An electron in a layer with image forces and an electric field: hypervirial bounds

In effective atomic units, H = −½ d²/dz² − 0.25/z + 0.02z acts in the 1D continuum region 0 < z < 6, with ψ = 0 on both walls. The 1/z term is the attraction to an image charge. The electric force is 0.02, towards the left wall. Use moments of the density to locate E, the lowest level, and its force on the wall at z = R = 6, meaning −∂E/∂R at fixed potential.

Bounds, including intermediate ones, are rounded outwards (lower ones down, upper ones up), and the e at which the search starts is rounded down. Gaps come from the printed numbers.

With z = 6x and e = 72E, u = ψ obeys −u″ + Qu = eu, where Q = −3/x + (216/25)x. Let ∫u² dx = 1 and w = u′(1)². For g(0) = 0, the commutator with g∂ + ∂g gives ⟨Dg⟩ = g(1)w, where Dg = ½g‴ + 2(e − Q)g′ − Q′g. So
  g = x: w = 2e + 3⟨1/x⟩ − (648/25)⟨x⟩
  g = x²: w = 4e⟨x⟩ + 9 − (216/5)⟨x²⟩
  g = x³: w = 6e⟨x²⟩ + 3 + 15⟨x⟩ − (1512/25)⟨x³⟩
  g = x⁴: w = 8e⟨x³⟩ + 12⟨x⟩ + 21⟨x²⟩ − (1944/25)⟨x⁴⟩
  g = x⁵: w = 10e⟨x⁴⟩ + 30⟨x²⟩ + 27⟨x³⟩ − (2376/25)⟨x⁵⟩
  g = x⁶: w = 12e⟨x⁵⟩ + 60⟨x³⟩ + 33⟨x⁴⟩ − (2808/25)⟨x⁶⟩
If Dg > 0 inside and g(1) ≤ 0, the two sides have opposite signs, so no level has that e. Dg is linear in e, so checking two energies excludes all between. The windows below are placed knowing the levels, from local-energy bounds.

The term 0.02z is at least 0. Removing the wall at z = 6 lowers every level, to the Coulomb level n = 1, so E ≥ −0.25²/(2·1²) = −0.03125. The search therefore starts at e = −3.

g = 3x − 13x² + 16x³ − 7x⁴ has g(1) = −1 and
  x·Dg = e(6x − 52x² + 96x³ − 56x⁴) + 9 − 69x + (1956/25)x² + (2073/5)x³ − (24192/25)x⁴ + (13608/25)x⁵.
At e = −3 that is 9 − 87x + (5856/25)x² + (633/5)x³ − (19992/25)x⁴ + (13608/25)x⁵, which stays above 0.87 on 0 < x < 1, coming closest near x = 0.20.
At e = −1 that is 9 − 75x + (3256/25)x² + (1593/5)x³ − (22792/25)x⁴ + (13608/25)x⁵, which stays above 0.31 on 0 < x < 1, coming closest near x = 0.23.
This excludes −3 ≤ e ≤ −1.

g = 3x − 18x² + 24x³ − 19x⁵ + 10x⁶ has g(1) = 0 and
  x·Dg = e(6x − 72x² + 144x³ − 190x⁵ + 120x⁶) + 9 − 90x + (7056/25)x² + (1038/5)x³ − (34113/25)x⁴ + 330x⁵ + (45144/25)x⁶ − (5616/5)x⁷.
At e = −1 that is 9 − 96x + (8856/25)x² + (318/5)x³ − (34113/25)x⁴ + 520x⁵ + (42144/25)x⁶ − (5616/5)x⁷, which stays above 2.1 on 0 < x < 1, coming closest near x = 0.15.
At e = 3 that is 9 − 72x + (1656/25)x² + (3198/5)x³ − (34113/25)x⁴ − 240x⁵ + (54144/25)x⁶ − (5616/5)x⁷, which stays above 0.021 on 0 < x < 1, coming closest near x = 0.24.
This excludes −1 ≤ e ≤ 3.

g = −12x² + 63x³ − 113x⁴ + 85x⁵ − 23x⁶ has g(1) = 0 and
  x·Dg = e(−48x² + 378x³ − 904x⁴ + 850x⁵ − 276x⁶) + 81x − 411x² + (3477/5)x³ − (72381/25)x⁴ + (200697/25)x⁵ − (40392/5)x⁶ + (64584/25)x⁷.
At e = 13 that is 81x − 1035x² + (28047/5)x³ − (366181/25)x⁴ + (476947/25)x⁵ − (58332/5)x⁶ + (64584/25)x⁷, which stays above 1.3x on 0 < x < 1, coming closest near x = 0.59.
At e = 19 that is 81x − 1323x² + (39387/5)x³ − (501781/25)x⁴ + (604447/25)x⁵ − (66612/5)x⁶ + (64584/25)x⁷, which stays above 0.18x on 0 < x < 1, coming closest near x = 0.72.
This excludes 13 ≤ e ≤ 19.

Local-energy bounds show that the lowest level is the only one between e = 3 and 13, with the next Δ ≈ 28.5 higher. For each degree of g, linear programs extend chains of excluded windows inwards from those two values until the steps become small, each aimed part of the way to the known level and checked exactly. On what is left, any g with g(1) = 1 puts w between the extremes of Dg.
degree | new windows | e ≥ | e ≤ | gap/Δ | w ≥ | w ≤ | seconds
4 | 0 | 3 | 13 | 0.35 | 2 | 24 | 0.06
6 | 9 | 3.9 | 8.3 | 0.15 | 7.0 | 13.4 | 0.2
8 | 13 | 5.4 | 6.8 | 0.049 | 9.0 | 11.0 | 0.3
10 | 16 | 5.59 | 6.29 | 0.025 | 9.2 | 10.3 | 0.4
12 | 13 | 5.63 | 6.08 | 0.016 | 9.31 | 9.96 | 0.5
14 | 3 | 5.68 | 6.07 | 0.014 | 9.39 | 9.94 | 0.3
16 | 4 | 5.71 | 6.06 | 0.012 | 9.43 | 9.93 | 0.4
The best of these give 0.0793 ≤ E ≤ 0.0842, and the force w/(2R³) = w/432 lies between 0.0218 and 0.0230.

The eigenfunction has e ≈ 5.765, ⟨1/x⟩ ≈ 3.036, ⟨x⟩ ≈ 0.4295 and ⟨x²⟩ ≈ 0.2176 (uncertified), so the first relation reads w ≈ 11.530 + 9.108 − 11.133 ≈ 9.51.